Weighted clusters for the spin-1/2 Heisenberg model in a field on the pendant-spin fluorite net, J = (1, 1, 1), h = 2

Spins 1/2 sit on the infinite fluorite net with one extra site hanging from every site. Its 3D cell has six sites (A, B1, B2, C, D1, D2), and B1(−1,0,0) is B1 shifted by (−1,0,0) cells. Each cell's eleven bonds form three symmetry classes:
class 1, J₁ = 1: A–B1, A–B1(−1,0,0), A–B1(0,−1,0), A–B1(0,0,1), A–B2, A–B2(1,0,0), A–B2(0,1,0), A–B2(0,0,−1) (making a connected net)
class 2, J₂ = 1: A–C (to the pendant sites, making dimers)
class 3, J₃ = 1: B1–D2, B2–D1 (to the pendant sites, making dimers)
H = Σ J Sᵢ·Sⱼ − h Σ Sᶻᵢ counts each bond once, with h = 2 and ħ = 1. Bound the ground-state energy per site, e.

Bounds are rounded outwards (lower ones down, upper ones up), and the levels in the term-by-term sum down. Unless stated otherwise, gaps and percentages come from the printed numbers.

Let c₁, c₂, c₃ be the means of ⟨S·S⟩ over each class and m(A), m(B), m(C), m(D) those of ⟨Sᶻ⟩ over each letter's sites. Then e = (4/3)c₁ + (1/6)c₂ + (1/3)c₃ − (1/3)m(A) − (2/3)m(B) − (1/3)m(C) − (2/3)m(D). Let each bond take the field (2/9)|J| from an A site, 0.4 |J| from a B site, 2|J| from a C site and 2|J| from a D site. One bond splits by its total Sᶻ, with levels −0.25 ± √(0.5² + (4/45)²), −11/180, 101/180 in class 1; −0.25 ± √(0.5² + (8/9)²), −31/36, 49/36 in class 2; −0.25 ± √0.89, −0.95, 1.45 in class 3. Term by term, e ≥ −(4/3) × 0.7579 − (1/6) × 1.2699 − (1/3) × 1.1934 > −1.6200.

Any state bounds e from above. These repeat a unit along the given cell vectors, perhaps with commuting or disjoint gates on top, so that interval arithmetic can evaluate them on the infinite lattice.
optimized unit | repeated by | e ≤
six unentangled spins | (1,0,0) (0,1,0) (0,0,1) | −0.9583
six spins with 11 commuting gates exp(−iθSᶻSᶻ), one a bond, in local axes | (1,0,0) (0,1,0) (0,0,1) | −1.0264
one 16-site and one 8-site cluster | (1,0,0) (1,−2,0) (0,1,2) | −0.9952
one 16-site and one 8-site cluster joined by three 4-site gates | (1,0,0) (1,−2,0) (0,1,2) | −1.0164

For Anderson's cluster bound, spread one cell's total couplings, 8 for c₁, 1 for c₂, 2 for c₃, −2 for m(A), −4 for m(B), −2 for m(C) and −4 for m(D), over the matching terms in a cluster, to make an operator W. Averaged over its symmetry copies, ⟨W⟩ = 6e in the ground state, so e ≥ λ/6 for its lowest eigenvalue λ. The weights can be tuned, and other terms added with weights that cancel over equivalent places, since neither changes that average. These are six of 32 clusters tried with tuned weights, each the best trade-off of bound and simplicity in its size range, except III, picked as a weaker contrast:
I, a class-1 bond with three of its twelve neighbours and one further site: A, B1, C, D2, B2, D1
II, a class-1 bond with six of its twelve neighbours: A, B1, C, D2, B2, A(1,0,0), A(0,1,0), A(0,0,−1)
III, a class-1 square with four of its 20 neighbours: A, B1, A(1,0,0), B2(1,0,0), D2, D1(1,0,0), C, C(1,0,0)
IV, B1 with its five neighbours and four further sites: B1, D2, A, A(1,0,0), A(0,1,0), A(0,0,−1), C, C(1,0,0), C(0,1,0), C(0,0,−1)
V, a class-1 bond with nine of its twelve neighbours: A, B1, C, D2, B2, A(1,0,0), A(0,1,0), A(0,0,−1), B1(−1,0,0), B1(0,−1,0), B1(0,0,1)
VI, A with its nine neighbours and four further sites: A, B1, B2, B1(−1,0,0), B1(0,−1,0), B1(0,0,1), C, B2(1,0,0), B2(0,1,0), B2(0,0,−1), D1, A(−1,0,0), A(0,−1,0), A(0,0,1)

The table has certified lower bounds on e, with the number of free weights in brackets. The gap is from a row's best bound to the best trial state's energy, relative to that energy's magnitude, 1.0264.
cluster | sites | bonds by class | equal weights | tuned weights | added pair terms | added three-site terms | gap | seconds
I | 6 | 2+1+2 | −1.2986 | none free | none free | none free | 27% | <0.1
II | 8 | 5+1+1 | −1.2201 | −1.0850 (4) | −1.0813 (14) | −1.0811 (35) | 5.3% | 0.7
III | 8 | 4+2+2 | −1.2105 | none free | none free | none free | 18% | 0.2
IV | 10 | 4+4+1 | −1.0814 | none free | none free | none free | 5.4% | 0.2
V | 11 | 8+1+1 | −1.3446 | −1.0756 (6) | −1.0727 (24) | −1.0724 (71) | 4.5% | 6
VI | 14 | 14+1+1 | −1.2263 | −1.0558 (9) | −1.0540 (45) | not run | 2.7% | 19
On VI, tuned weights close 85% of the gap from −1.2263 and added pair terms 0.90%.

Number the sites of VI from 1 to 14. Each row's terms share its weight evenly.
for | terms | equal weight | mean in a ground state of that W | tuned weight
c₁ | 1–2 | 4/7 | −0.298 | 0.62
c₁ | 1–3 | 4/7 | 0.077 | 1.43
c₁ | 1–4, 1–5, 1–6 | 12/7 | −0.323 | 1.87
c₁ | 1–8, 1–9, 1–10 | 12/7 | −0.298 | 1.86
c₁ | 3–12, 3–13, 3–14 | 12/7 | −0.364 | 2.19
c₁ | 4–12, 5–13, 6–14 | 12/7 | 0.206 | 0.03
c₂ | 1–7 | 1 | −0.313 | 1
c₃ | 3–11 | 2 | −0.376 | 2
m(A) | 1 | −0.5 | −0.369 | −1.15
m(A) | 12, 13, 14 | −1.5 | 0.462 | −0.85
m(B) | 2 | −0.5 | 0.487 | −0.06
m(B) | 3 | −0.5 | −0.341 | −3.55
m(B) | 4, 5, 6 | −1.5 | 0.478 | −0.21
m(B) | 8, 9, 10 | −1.5 | 0.487 | −0.18
m(C) | 7 | −2 | 0.483 | −2
m(D) | 11 | −4 | 0.459 | −4
Equal weights let c₁ be −0.364 on 3–12 but 0.206 on the equivalent 4–12. Tuning gives these two terms the weights 0.73 and 0.010, and both means become −0.305 in a mixture of the tuned W's lowest states. For total Sᶻ = 1, 2, 3, 4, 5, W's lowest levels are −6.2110, −6.2784, −6.3344, −6.3340, −6.2555, and no other sector goes below the least of them. With these rounded weights, interval Cholesky factorization proves W ≥ −6.3345, so e ≥ −1.0558.

That optimum still tells apart operators that the lattice makes equivalent. Added terms equalize the sets (a), (b) and (c) in turn, each the best of up to four tried, using seven of the 36 further free weights.
set | added terms | mean just before its turn | weight
(a) | SˣSˣ + SʸSʸ on 1–12, 1–13, 1–14 | 0.132 | −0.488
(a) | SˣSˣ + SʸSʸ on 12–13, 12–14, 13–14 | 0.157 | 0.488
(b) | Sᶻ₁Sᶻ₂ | −0.149 | 0.21
(b) | Sᶻ₁Sᶻ₃ | −0.152 | 0.24
(b) | Sᶻ₁Sᶻ₄, Sᶻ₁Sᶻ₅, Sᶻ₁Sᶻ₆ | −0.149 | 0.757
(b) | Sᶻ₁Sᶻ₈, Sᶻ₁Sᶻ₉, Sᶻ₁Sᶻ₁₀ | −0.149 | 0.63
(b) | Sᶻ₃Sᶻ₁₂, Sᶻ₃Sᶻ₁₃, Sᶻ₃Sᶻ₁₄ | −0.154 | −1.717
(b) | Sᶻ₄Sᶻ₁₂, Sᶻ₅Sᶻ₁₃, Sᶻ₆Sᶻ₁₄ | −0.150 | −0.12
(c) | SˣSˣ + SʸSʸ on 1–11 | 0.035 | −0.174
(c) | SˣSˣ + SʸSʸ on 11–12, 11–13, 11–14 | 0.049 | 0.174
The 16 earlier weights are now 0.585, 1.308, 1.725, 1.754, 2.595, 0.033, 1, 2, −1.476, −0.524, −0.033, −3.764, −0.103, −0.1, −2, −4. With this rounding, W ≥ −6.3249, so e ≥ −1.0542, a gain of 0.0016. With unrounded weights, the three steps bring 42%, 44% and 14% of the gain. The table's −1.0540 comes from a separate certificate, with all 45 free weights tuned to seven decimals.

The best lower bound is the table's entry for VI with added pair terms, whose certificate isn't printed. So −1.0540 ≤ e ≤ −1.0264, which is 0.0681 to 0.0957 below the unentangled state's −0.9583.
uncertified mean | optimum of cluster VI | best trial state | difference × coefficient in e
c₁ | −0.3061 | −0.2890 | 0.0228
c₂ | −0.2599 | −0.3232 | −0.0106
c₃ | 0.1792 | 0.2355 | 0.0188
m(A) | −0.3098 | −0.4334 | 0.0412
m(B) | 0.4115 | 0.4710 | −0.0397
m(C) | 0.4866 | 0.4883 | −0.0006
m(D) | 0.4936 | 0.5000 | −0.0043
The last column adds up to 0.0276, which is cluster VI's gap.

Retuning cluster V, without added terms, at other values of h gives these bounds, beside some of its uncertified means:
h | e ≥ | m(A) | m(B) | m(C) | m(D)
0.5 | −0.6756 | 0.02 | −0.01 | 0.33 | 0.29
1 | −0.7775 | −0.12 | 0.20 | 0.47 | 0.41
1.5 | −0.9212 | −0.23 | 0.31 | 0.48 | 0.48
2.5 | −1.2339 | −0.31 | 0.38 | 0.48 | 0.49
3 | −1.3959 | −0.23 | 0.37 | 0.48 | 0.50
4 | −1.7471 | −0.04 | 0.38 | 0.49 | 0.50
Used as a trial state at another h, the original ground state has energy e + (−(1/6)m(A) − (1/3)m(B) − (1/6)m(C) − (1/3)m(D))(h − 2), which can't be below that row's bound. Since e ≤ −1.0264, h = 4 gives (1/6)m(A) + (1/3)m(B) + (1/6)m(C) + (1/3)m(D) ≤ (−1.7471 + 1.0264)/(−2) ≤ 0.361 and h = 1 gives (1/6)m(A) + (1/3)m(B) + (1/6)m(C) + (1/3)m(D) ≥ (−0.7775 + 1.0264)/1 ≥ 0.248.